A quantum dot of 15 unit cubes in three layers

Layer 1:
· A · · ·
B C · D E
F · · · ·
G · · · ·

Layer 2:
· H I · ·
J K L M ·
· · N · ·
· · · · ·

Layer 3:
· O · · ·
· · · · ·
· · · · ·
· · · · ·

Layers are stacked along z, with x to the right and y up the page. Bound the lowest eigenvalue λ of the continuum −∇² in the union of A to O, with ψ = 0 on its surface. Is the seven-point finite-difference eigenvalue a bound here?

Bounds are rounded outwards (lower ones down, upper ones up). Gaps come from the printed bounds.

Enlarging the dot lowers λ, so the enclosing 5×4×3 box gives λ ≥ π²(1/25 + 1/16 + 1/9) ≥ 2.108. The ball of the same volume 15, with a radius just under 1.5300, lies lower too (Faber–Krahn), so λ ≥ π²/1.5300² ≥ 4.216. Along a wall-to-wall chord of length ℓ, the kinetic energy is at least π²/ℓ² per unit probability. Summed over the axis-parallel chords through a point, 1/ℓ² is 1/16 + 1/4 + 1/4 = 9/16 in K; 1/9 + 1/4 + 1/4 = 11/18 in B and H; 1/4 + 1/4 + 1/4 = 3/4 in C; 1/16 + 1/9 + 1 = 169/144 in L; 1/16 + 1/4 + 1 = 21/16 in J and M; 1/9 + 1/4 + 1 = 49/36 in A and I; and no less in D, E, F, G, N and O. So λ ≥ 9π²/16 ≥ 5.551.

A plane section, which costs at least its own lowest level (certified separately), can replace two of the chords. Each cube then pays for its section and for the chord normal to it.

normal | sections and their lower bounds | a cheapest cube | λ ≥
x | ACHKO 4.69; BFGJ 9.35; ILN 10.96; DM 12.33; E 19.73 | K: 4.69 + π²/16 | 5.30
y | BCDEJKLM 4.69; AHIO 8.10; F, G, N 19.73 | B: 4.69 + π²/9 | 5.78
z | HIJKLMN 4.14; ABCFG 8.51; DE 12.33; O 19.73 | H: 4.14 + π²/9 | 5.23

The inscribed 1×2×2 box ACHK gives λ ≤ 3π²/2 ≤ 14.81. A better trial state mixes the normalized ground states of four boxes, each extended by zero: u₁ on ACHK (1×2×2, level 14.81), u₂ on BCJK (2×1×2, level 14.81), u₃ on HIKL (2×2×1, level 14.81) and u₄ on BFG (1×3×1, level 20.84). Where they overlap, (∫uᵢuⱼ, ∫∇uᵢ·∇uⱼ) is (0.360, 2.67) for u₁u₂ and u₁u₃; (0.114, 0.283) for u₂u₃; (0.129, 0.779) for u₂u₄. These are rounded to the safe side, and ψ = 10u₁ + 9u₂ + 9u₃ + u₄ has ∫ψ² ≥ 413.39 and ∫|∇ψ|² ≤ 4922.128, so λ ≤ 11.91.

Hersch's method gives each shared face its own number p, and adds p∫ψ² over that face to the energy on one side and −p∫ψ² on the other, which changes nothing in total. Each cube then separates into intervals with these Robin coefficients at their ends (∞ at walls), and λ is at least the lowest cube's level. The table gives each interval's two coefficients and its ground state, with rounded constants and coordinates measured within the cube, and adds up the exact levels, each rounded down.

cube | x ends: ground state | y | z | level ≥
A | (∞, ∞): sin(πx) | (−1.2, ∞): sinh(0.790(1−y)) | (∞, −1): z | 9.86 − 0.63 = 9.23
B | (∞, −1): x | (3.2, ∞): sin(2.48(1−y)) | (∞, 0.4): sin(1.79z) | 6.15 + 3.20 = 9.35
C | (1, ∞): sin(2.03(1−x)) | (∞, 1.2): sin(2.09y) | (∞, −0.7): sin(0.921z) | 4.11 + 4.37 + 0.84 = 9.32
D | (∞, 3.2): sin(2.48x) | (∞, ∞): sin(πy) | (∞, −2.6): sinh(2.57z) | 6.15 + 9.86 − 6.61 = 9.40
E | (−3.2, ∞): sinh(3.19(1−x)) | (∞, ∞): sin(πy) | (∞, ∞): sin(πz) | −10.18 + 9.86 + 9.86 = 9.54
F | (∞, ∞): sin(πx) | (3.2, −3.2): exp(3.2y) | (∞, ∞): sin(πz) | 9.86 − 10.24 + 9.86 = 9.48
G | (∞, ∞): sin(πx) | (∞, −3.2): sinh(3.19y) | (∞, ∞): sin(πz) | 9.86 − 10.18 + 9.86 = 9.54
H | (∞, 1.8): sin(2.25x) | (−0.4, ∞): sin(1.26(1−y)) | (1, 3.2): sin(1.64(1−z) + 0.47) | 5.04 + 1.59 + 2.69 = 9.32
I | (−1.8, ∞): sinh(1.68(1−x)) | (0, ∞): cos(πy/2) | (∞, ∞): sin(πz) | −2.82 + 2.46 + 9.86 = 9.50
J | (∞, −1.6): sinh(1.43x) | (∞, ∞): sin(πy) | (−0.4, ∞): sin(1.26(1−z)) | −2.04 + 9.86 + 1.59 = 9.41
K | (1.6, 1.4): cos(1.54x − 0.80) | (∞, 0.4): sin(1.79y) | (0.7, ∞): sin(1.92(1−z)) | 2.37 + 3.20 + 3.68 = 9.25
L | (−1.4, 2.5): sinh(1.34(1−x) + 0.60) | (3.2, 0): cos(1.21(1−y)) | (∞, ∞): sin(πz) | −1.81 + 1.46 + 9.86 = 9.51
M | (−2.5, ∞): sinh(2.46(1−x)) | (∞, ∞): sin(πy) | (2.6, ∞): sin(2.40(1−z)) | −6.08 + 9.86 + 5.74 = 9.52
N | (∞, ∞): sin(πx) | (∞, −3.2): sinh(3.19y) | (∞, ∞): sin(πz) | 9.86 − 10.18 + 9.86 = 9.54
O | (∞, ∞): sin(πx) | (∞, ∞): sin(πy) | (−3.2, ∞): sinh(3.19(1−z)) | 9.86 + 9.86 − 10.18 = 9.54

Hence λ ≥ 9.23, set by A, which beats the planes' 5.78. Subdividing tightens this. Each row below uses the optimal p on its grid for the lower bound, and Rayleigh–Ritz with piecewise triquadratic functions for the upper one. Graded parts grow as 1:3:5 from both ends.

parts per side | numbers p | functions | lower | upper | gap/upper | time
1 | 17 | 35 | 9.34 | 10.92 | 14% | 20 ms
2 equal | 248 | 567 | 9.77 | 10.70 | 8.7% | 70 ms
4 equal | 2432 | 5999 | 10.15 | 10.60 | 4.2% | 0.6 s
4 graded | 2432 | 5999 | 10.26 | 10.58 | 3.0% | 0.6 s
6 graded | 8712 | 22055 | 10.39 | 10.56 | 1.6% | 3.7 s

On a box, the seven-point Laplacian always underestimates λ. On this region it gives, in floating point:

spacing | inner points | eigenvalue | verdict
1/2 | 35 | 10.61 | too high
1/3 | 194 | 10.82 | too high
1/4 | 567 | 10.81 | too high
1/6 | 2315 | 10.75 | too high
1/8 | 5999 | 10.70 | too high

So it is not a lower bound here.